Sharing the kinetic energy among the terms of the potential 0.25 ln r + r² in four dimensions

In the continuum in four dimensions, H = −∇² + V(r) (ħ = 1, mass ½), with V(r) = 0.25 ln r + r². Bound the lowest level E for ℓ = 0, ℓ = 2 and ℓ = 4 by splitting H into two one-term problems. Errors, in brackets, are relative to the kinetic energy.

Bounds are rounded outwards (lower ones down, upper ones up), and the scaled levels ε are rounded down. Errors come from the printed numbers.

Give each term a share x of T = −∇². The lowest level of a sum is at least the sum of the lowest levels, which by scaling are 0.25[ε − ½ ln(0.25/x)] for 0.25 ln r and √x ε for r². Each ε is the level for coefficients of unit size. It depends on λ, where the centrifugal term is (λ² − ¼)/r². For r², ε = 2 + 2λ. Validated node counts bound ε from below in the other cases. The best shares make ⟨T⟩ equal in the pieces' own ground states. Next, λ²/r² can have its own shares y, so that a piece's kinetic part is proportional to x(−d²/dr² − 1/(4r²)) + yλ²/r², and its own λ is λ√(y/x). The best y make the pieces agree on ⟨1/r²⟩ too. Moments are uncertified, as is a piece's slack, which is its energy in the true state minus its lowest level. Errors are measured from the middle of the true level's interval.

For ℓ = 0, λ = 1, and the true level has 4.050676 < E < 4.050677, ⟨T⟩ ≈ 2.06 and ⟨1/r²⟩ ≈ 1.04. With ε = 1.38618 and 4, equal shares give 0.433 + 2.828, or E ≥ 3.26 (38%), and ⟨T⟩ ≈ 0.250 and 2.83. Shares 0.0606 and 0.9394 give 0.16940 + 3.87691, or E ≥ 4.0463 (0.21%), with ⟨T⟩ ≈ 2.06 and 2.06, and ⟨1/r²⟩ ≈ 1.20 and 1.03. With both kinds of share:
term | x | y | own λ | ε | level | ⟨1/r²⟩ | share of slack
0.25 ln r | 0.042 | 0.0786 | 1.3680 | 1.57985 | 0.17199 | 1.04 | 95%
r² | 0.958 | 0.9214 | 0.98071 | 3.96142 | 3.87734 | 1.04 | 5%
This sums to E ≥ 4.0493 (0.067%), so y removes 69% of the error. The radial function exp(−½(r/b)²) has ⟨H⟩ ≈ 2/b² + 0.052848 + 0.25 ln b + 2b². At b = 0.984 that is 2.065569 + 0.048816 + 1.936512, so E ≤ 4.05090 (0.011%).

For ℓ = 2, λ = 3, and the true level has 8.1559799 < E < 8.1559800, ⟨T⟩ ≈ 4.06 and ⟨1/r²⟩ ≈ 0.339. With ε = 2.15784 and 8, equal shares give 0.626 + 5.657, or E ≥ 6.28 (46%), and ⟨T⟩ ≈ 0.250 and 5.66. Shares 0.0308 and 0.9692 give 0.27772 + 7.87584, or E ≥ 8.1535 (0.061%), with ⟨T⟩ ≈ 4.06 and 4.06, and ⟨1/r²⟩ ≈ 0.364 and 0.339. With both kinds of share:
term | x | y | own λ | ε | level | ⟨1/r²⟩
0.25 ln r | 0.018 | 0.035 | 4.1833 | 2.43443 | 0.279721 | 0.339
r² | 0.982 | 0.965 | 2.9739 | 7.94783 | 7.875975 | 0.339
This sums to E ≥ 8.15569 (0.0071%), so y removes 88% of the error. The radial function r² exp(−½(r/b)²) has ⟨H⟩ ≈ 4/b² + 0.1570147 + 0.25 ln b + 4b². At b = 0.992 that is 4.0647763 + 0.1550067 + 3.9362560, so E ≤ 8.156039 (0.0015%).

For ℓ = 4, λ = 5, and the true level has 12.2125873 < E < 12.2125874, ⟨T⟩ ≈ 6.06 and ⟨1/r²⟩ ≈ 0.202. With ε = 2.58871 and 12, equal shares give 0.734 + 8.485, or E ≥ 9.21 (50%), and ⟨T⟩ ≈ 0.250 and 8.49. Shares 0.0206 and 0.9794 give 0.33516 + 11.87576, or E ≥ 12.2109 (0.028%), with ⟨T⟩ ≈ 6.07 and 6.06, and ⟨1/r²⟩ ≈ 0.212 and 0.202. With both kinds of share:
term | x | y | own λ | ε | level | ⟨1/r²⟩
0.25 ln r | 0.011 | 0.0225 | 7.1510 | 2.90834 | 0.336639 | 0.202
r² | 0.989 | 0.9775 | 4.9708 | 11.9416 | 11.875740 | 0.202
This sums to E ≥ 12.21237 (0.0036%), so y removes 87% of the error. The radial function r⁴ exp(−½(r/b)²) has ⟨H⟩ ≈ 6/b² + 0.2132647 + 0.25 ln b + 6b². At b = 0.995 that is 6.0604530 + 0.2120116 + 5.9401500, so E ≤ 12.212615 (0.00046%).